A one-dimensional atom ABC with contact forces

The real line holds one particle A of mass 1 and charge −1, one particle B of mass 9 and charge 1 and a fixed centre C of charge 1. H = Σpᵢ²/2mᵢ + Σgᵢⱼδ(xᵢ − xⱼ) over three pairs (ħ = 1), with the charges' products g(AB) = −1, g(AC) = −1 and g(BC) = 1. Is ABC stable, and where is the bottom E of its spectrum?

Decimal bounds, including those on the margin of stability, are rounded outwards (lower ones down, upper ones up). Percentages come from the printed bounds.

A pair of reduced mass μ has the cusp exp(−κ|x|), with κ = −μg: κ(AB) = 1 × 9/10 = 9/10, κ(AC) = 1 × 1 = 1 and κ(BC) = −1 × 9 = −9. So AB is bound at −½ × 9/10 × 1 = −9/20 and AC is bound at −½ × 1 × 1 = −1/2.

Share each particle's kinetic energy equally among its attractive pairs (two for A, one for B), which then have reduced masses μ(AB) = 18/11 and μ(AC) = 2. Dropping the BC repulsion leaves E ≥ −Σμg²/2 = −20/11 ≥ −1.8182.

Barta: E is at least the least Hψ/ψ of any positive ψ. The product ψ of the three cusps cancels every δ, and decays in each gap at the rate a = Σκ of the pairs spanning it. With vᵢ = −∂ᵢ ln ψ/mᵢ, the three orderings up to reflection have
ordering | a | v | Hψ/ψ = −Σ½mv²
ABC | 19/10, −8 | −19/10, 11/10, 0 | −361/200 − 1089/200 = −29/4
ACB | 19/10, −81/10 | −19/10, 0, −9/10 | −361/200 − 729/200 = −109/20
BAC | −81/10, −8 | 9/10, −1/10, 0 | −729/200 − 1/200 = −73/20
The least value, in ABC, proves E ≥ −29/4 = −7.2500. The rate between B and AC is −81/10, so ψ is not normalizable and is no trial state.

The v need not be a gradient. Squaring ∂ᵢ + mᵢvᵢ proves E ≥ −max Σ½mv² whenever the separation speeds of two neighbours, before and after their exchange, add up to at least −2g: 2 for AB, 2 for AC and −2 for BC. The centre C keeps v = 0. The optimum rounds to this, with v reversed and negated in mirror images.
ordering | v | Σ½mv²
ABC | −1.59, 0.18, 0 | 1.40985
ACB | −1.68, 0, 0 | 1.4112
BAC | −0.55, −0.32, 0 | 1.41245
In ACB, for instance, AC has 1.68 + 0.32 = 2 with CAB and CB has 0 − 0.18 = −0.18 with ABC. Hence E ≥ −1.41245.

For an upper bound, let the rate in a gap depend freely on the two groups that it separates: a = 1.5 for A–BC, 0.53 for B–AC and 0.73 for C–AB.
ordering | probability | v | Σ½mv² | contacts Σga
ABC | 0.1920 | −1.5, 77/900, 0 | 1.158 | −1.5 + 0.73 = −0.77
ACB | 0.2645 | −1.5, 0, 53/900 | 1.141 | −1.5 + 0.53 = −0.97
BAC | 0.5435 | −53/900, −0.2, 0 | 0.03561 | −0.53 − 0.73 = −1.26
The unrounded entries give E ≤ −0.5458, and sums of 3, 8 and 24 such functions give −0.7845, −0.8399 and −0.8477 (0.40 s).

Against E ≤ −0.8477, relative gaps are 114% for shared kinetic energy, 755% for Barta and 66% for the unrounded v, whose bound is −1.4108 (4 ms). Dropping the BC repulsion lowers that to −1.443. Uncertified, the optimum's multipliers (and the trial state) give probability 0.138 (0.391) to BAC, 0.433 (0.322) to ACB and 0.429 (0.287) to ABC, while ⟨δ⟩ is 1.37 (0.84) for AB, 1.45 (0.94) for AC and under 0.01 (0.09) for BC.

Thresholds are −1/2 for B + AC, −9/20 for C + AB and 0 for A + BC. So ABC is stable, by at least 0.3477 and at most 0.9108, against B + AC.